Quantum bond vibrations in an acyclic C₁₄H₁₆ skeleton

In a Su–Schrieffer–Heeger model without Coulomb terms, 14 π electrons in all, each of spin ½, move on 14 carbon atoms, bonded along 1–2–3–4–5–6–7–8–9–10–11–12–13, 3–14. The one-electron matrix h has −t on each of the 13 bonds, and each t is the coordinate of its own untruncated oscillator, with the potential (t − 1)²/κ and the quantum ω. In units of an unstrained bond's hopping, κ = 0.6 and ω = 0.2. Enclose the ground energy E, counted from the free oscillators' zero-point energy.

Bounds are rounded outwards (lower ones down, upper ones up), and both terms of a bond's energy are rounded so as to lower it. The tables' gaps come from the printed numbers.

At t = 1, det(x + h) = (x² − x − 1)(x² + x − 1)(x¹⁰ − 10x⁸ + 34x⁶ − 45x⁴ + 20x² − 1). The occupied Hückel levels are −2.017, −1.873, −1.618, −1.264, −0.877, −0.618, −0.239, which give −17.012. A Lewis structure that doubles 1–2, 3–14, 4–5, 6–7, 8–9, 10–11, 12–13, at t = 1.6, gives E ≤ −7·2.6 = −18.2.

At any geometry the electrons' energy is at least −tr|X|, with X = h − μ, and tr|X| ≤ tr(A + XA⁻¹X)/2 for every matrix A > 0. That is quadratic in the t's, so H lies above a set of softened harmonic oscillators. For μ = 0 and a diagonal A, each atom adds −A/2. A bond gains −ct², with c the mean of 1/A on its two atoms, and its ground energy is −c/(1 − κc) + (ω/2)(√(1 − κc) − 1).
A = 2, as in McClelland's bound, gives E ≥ −14·1 − 13(0.7143 + 0.0164) = −23.4991. Better, take A = 1.5 on the three atoms with one bond, 2 on the ten atoms with two bonds and 2.5 on the one atom with three bonds:
two bonds of type 1–2: c = 7/12, 1 − κc = 13/20, energy −0.8975 − 0.0194
one bond of type 1–3: c = 8/15, 1 − κc = 17/25, energy −0.7844 − 0.0176
eight bonds of type 2–2: c = 1/2, 1 − κc = 7/10, energy −0.7143 − 0.0164
two bonds of type 2–3: c = 9/20, 1 − κc = 73/100, energy −0.6165 − 0.0146
So E ≥ −(3·1.5 + 10·2 + 1·2.5)/2 − 2·0.9169 − 1·0.802 − 8·0.7307 − 2·0.6311 = −23.2436.

From above, relaxing the bonds to t = 1 + κp, with p the bond order, moves the levels to −2.75, −2.57, −2.24, −1.79, −1.33, −0.98, −0.48, at an elastic cost of 3.675. From the unrounded levels, that determinant gives E ≤ −20.608, and mixing in states with one phonon and one electron–hole pair gives E ≤ −20.671 (30 ms). The unrounded levels' HOMO–LUMO gap goes from 0.477 to 0.958. The tables give upper minus lower bound relative to the upper bound's gain over Hückel, here 3.659. The choice A = |X|, with μ at the Fermi level, makes the inequality exact at one geometry. At the relaxed one its diagonal is 1.47, 1.88, 2.18, 1.71, 1.82, 1.76, 1.78, 1.78, 1.77, 1.81, 1.73, 1.92, 1.40, 1.29. The first two rows are worked above, and each later bound is a separate certificate with a full matrix A.
A | E ≥ | gap
a number | −23.4991 | 77%
by number of bonds | −23.2436 | 70%
|X| with every t ≈ 1.39 | −21.651 | 27%
|X| at the relaxed geometry | −20.969 | 8.1%
optimized (9 ms) | −20.958 | 7.8%

At the relaxed geometry the comparison potential touches the true one and is convex, so for classical nuclei that geometry is the global minimum (to 10⁻⁶ in energy). The optimized A leaves frequencies of 0.60, 0.62, 0.64, 0.65, 0.68, 0.73, 0.75, 0.79, 0.81, 0.82, 0.84, 0.85, 0.86 times ω. Against the determinant it loses 0.350, 2.9% of that in the potential's minimum and 97.1% in zero-point energy, while the phonon admixture gains 0.063. Uncertified:
bonds | Hückel p | relaxed t | mean t in the lower bound
1–2 | 0.91 | 1.56 | 1.56
2–3 | 0.40 | 1.20 | 1.20
3–4 | 0.46 | 1.23 | 1.24
3–14 | 0.78 | 1.51 | 1.49
4–5 | 0.75 | 1.49 | 1.47
5–6 | 0.55 | 1.28 | 1.29
6–7, 8–9 | 0.72 | 1.48 | 1.45
7–8 | 0.56 | 1.28 | 1.31
9–10 | 0.55 | 1.28 | 1.30
10–11 | 0.74 | 1.49 | 1.46
11–12 | 0.50 | 1.25 | 1.26
12–13 | 0.86 | 1.54 | 1.53

one change | range of relaxed t | E ≥, relaxed A | E ≥, optimized A | E ≤ | gap
ω = 0.03 | as above | −20.663 | −20.663 | −20.619 | 1.2%
ω = 0.3 | as above | −21.149 | −21.125 | −20.699 | 12%
ω = 0.5 | as above | −21.509 | −21.447 | −20.749 | 19%
ω = 1 | as above | −22.409 | −22.198 | −20.848 | 35%
κ = 0.1 | 1.04 to 1.09 | −17.679 | −17.678 | −17.615 | 10%
κ = 0.2 | 1.08 to 1.18 | −18.342 | −18.339 | −18.221 | 9.8%
κ = 0.3 | 1.11 to 1.28 | −19.002 | −18.996 | −18.829 | 9.2%
κ = 1.2 | 1.35 to 2.15 | −24.900 | −24.890 | −24.450 | 5.9%
κ = 1.5 | 1.40 to 2.44 | −26.882 | −26.873 | −26.384 | 5.2%